Bounds on Li₂He⁶⁺ (isosceles triangle with apex angle 120°, R = 0.6 bohr) carried over from other molecules

Two electrons move in the continuum around fixed nuclei: Li(1) and Li(2) are each a distance R from He, at an angle of 120°, where R = 0.6. In atomic units Ĥ = h₁ + h₂ + 1/r₁₂, with h = −∇²/2 − 3/r_Li(1) − 2/r_He − 3/r_Li(2). Energies omit the nuclear repulsion, 2·6/0.6 + 9/1.039 ≈ 28.66. The point group is C2v, with Li(1) at (0, 0.52, −0.07), He at (0, 0, 0.23) and Li(2) at (0, −0.52, −0.07). How well do certified results for other charges and sizes bound the energy E of its lowest singlet and triplet, with no new integral?

Bounds are rounded outwards (lower ones down, upper ones up), with L/κ and its weighted sum rounded down and the cost of missing charge up. Percentages come from the printed numbers.

Let another molecule have the certified lower bound L, and fit on some of these centres when enlarged κ times. Scaling gives κT − ΣZ/r + 1/r₁₂ ≥ L/κ with its charges Z, where T is the kinetic energy. Averaging over equivalent placings shares those charges out. From a library of solved molecules of comparable charge and size, a linear program picks some, with weights w that use no more repulsion than Ĥ has (Σw ≤ 1), and leave a share t = 1 − Σwκ ≥ 0 of T. If charges totalling z are missing once w is rounded down, they and tT are bounded like a hydrogenic atom, which costs z²/t for singlets and 5z²/(8t) for triplets. Then E is at least Σ wL/κ less that cost. Each row names a molecule, its charges and the centres that it is put on, and κ is the first two centres' distance here over that in the molecule (rounded up if irrational).

singlets of diatomics | L | κ | Z at Li(1) | Z at He | L/κ | w
Li₂⁴⁺ (3, 3) on Li(1), He | −16.541 | 0.6/0.8 = 0.75 | 1.5 | 3 | −22.055 | 0.511
Be₂⁶⁺ (4, 4) on Li(1), Li(2) | −23.854 | 1.03923/1 ≈ 1.03924 | 4 | 0 | −22.954 | 0.249
C₂¹⁰⁺ (6, 6) on Li(1), Li(2) | −50.861 | 1.03923/0.8 ≈ 1.29904 | 6 | 0 | −39.153 | 0.172
NC¹¹⁺ (7, 6) on He, Li(1) | −90.585 | 0.6/0.3 = 2 | 3 | 7 | −45.293 | 0.066
weighted sum |  | 0.99745564 | 2.9925 | 1.995 | −26.7094 | 0.998

With z = 2·0.0075 + 0.005 and t = 0.00254436, E ≥ −26.7094 − 0.1573 = −26.8667.

singlets of up to three centres | L | κ | Z at Li(1) | Z at He | L/κ | w
He₂H³⁺ (2, 1, 2) on Li(1), He, Li(2) | −9.339 | 0.6/0.8 = 0.75 | 2 | 1 | −12.452 | 0.4
Li₂H⁵⁺ (3, 1, 3) on Li(1), He, Li(2) | −18.369 | 0.6/0.6 = 1 | 3 | 1 | −18.369 | 0.1
Li₃⁷⁺ (3, 3, 3) on Li(1), He, Li(2) | −31.015 | 0.6/0.5 = 1.2 | 3 | 3 | −25.846 | 0.1
Be₂Li⁹⁺ (4, 3, 4) on Li(1), He, Li(2) | −40.544 | 0.6/0.5 = 1.2 | 4 | 3 | −33.787 | 0.4
weighted sum |  | 1 | 3 | 2 | −22.9171 | 1

No charge is missing, so E ≥ −22.9171. From above, the library's best singlet trial function for this shape, that of Be₂Li⁹⁺ (4, 3, 4) on Li(1), He, Li(2), with κ = 1.2, has T ≤ 15.967, 1/r₁₂ ≤ 2.129 and Σ1/r ≥ 5.018 at Li(1)/Li(2) and 6.164 at He, so E ≤ 15.967/1.2² + (2.129 − 6·5.018 − 2·6.164)/1.2 ≤ −22.500.

triplets of diatomics | L | κ | Z at Li(1) | Z at He | L/κ | w
Li₂⁴⁺ (3, 3) on Li(1), He | −14.232 | 0.6/0.8 = 0.75 | 1.5 | 3 | −18.976 | 0.46
Be₂⁶⁺ (4, 4) on Li(1), Li(2) | −22.842 | 1.03923/1 ≈ 1.03924 | 4 | 0 | −21.980 | 0.257
CBe⁸⁺ (6, 4) on He, Li(1) | −43.030 | 0.6/0.4 = 1.5 | 2 | 6 | −28.687 | 0.103
C₂¹⁰⁺ (6, 6) on Li(1), Li(2) | −49.728 | 1.03923/0.8 ≈ 1.29904 | 6 | 0 | −38.281 | 0.178
weighted sum |  | 0.9978138 | 2.992 | 1.998 | −24.1466 | 0.998

With z = 2·0.008 + 0.002 and t = 0.0021862, E ≥ −24.1466 − 0.0927 = −24.2393.

triplets of up to three centres | L | κ | Z at Li(1) | Z at He | L/κ | w
He₃⁴⁺ (2, 2, 2) on Li(1), He, Li(2) | −11.221 | 0.6/0.8 = 0.75 | 2 | 2 | −14.962 | 6/19
Li₂H⁵⁺ (3, 1, 3) on Li(1), He, Li(2) | −16.728 | 0.6/0.6 = 1 | 3 | 1 | −16.728 | 7/19
Be₂Li⁹⁺ (4, 3, 4) on Li(1), He, Li(2) | −36.773 | 0.6/0.5 = 1.2 | 4 | 3 | −30.645 | 5/19
Be₃¹⁰⁺ (4, 4, 4) on Li(1), He, Li(2) | −46.577 | 0.6/0.4 = 1.5 | 4 | 4 | −31.052 | 1/19
weighted sum |  | 1 | 3 | 2 | −20.5866 | 1

No charge is missing, so E ≥ −20.5866. From above, the library's best triplet trial function for this shape, that of Be₂Li⁹⁺ (4, 3, 4) on Li(1), He, Li(2), with κ = 1.2, has T ≤ 20.486, 1/r₁₂ ≤ 1.374 and Σ1/r ≥ 5.445 at Li(1)/Li(2) and 5.023 at He, so E ≤ 20.486/1.2² + (1.374 − 6·5.445 − 2·5.023)/1.2 ≤ −20.225.

Solving this system directly shows the losses. In brackets is each bound's distance from the direct upper bound, relative to the ionization energy (the ion's ground energy, from a separate trial function, less this level's upper bound: −12.197 + 22.671 = 10.474 for ¹A₁, −12.197 + 20.385 = 8.188 for ³B₂):

spin | direct enclosure | direct, without electron repulsion | carried lower bounds | carried upper bound
singlet | [−22.6713714, −22.6713561] | −24.416 (17%) | −26.8667 (40%), −22.9171 (2.3%) | −22.500 (1.6%)
triplet | [−20.3857427, −20.3857269] | −21.506 (14%) | −24.2393 (47%), −20.5866 (2.5%) | −20.225 (2.0%)

The carried bounds alone put the triplet at least 1.9134 above the singlet.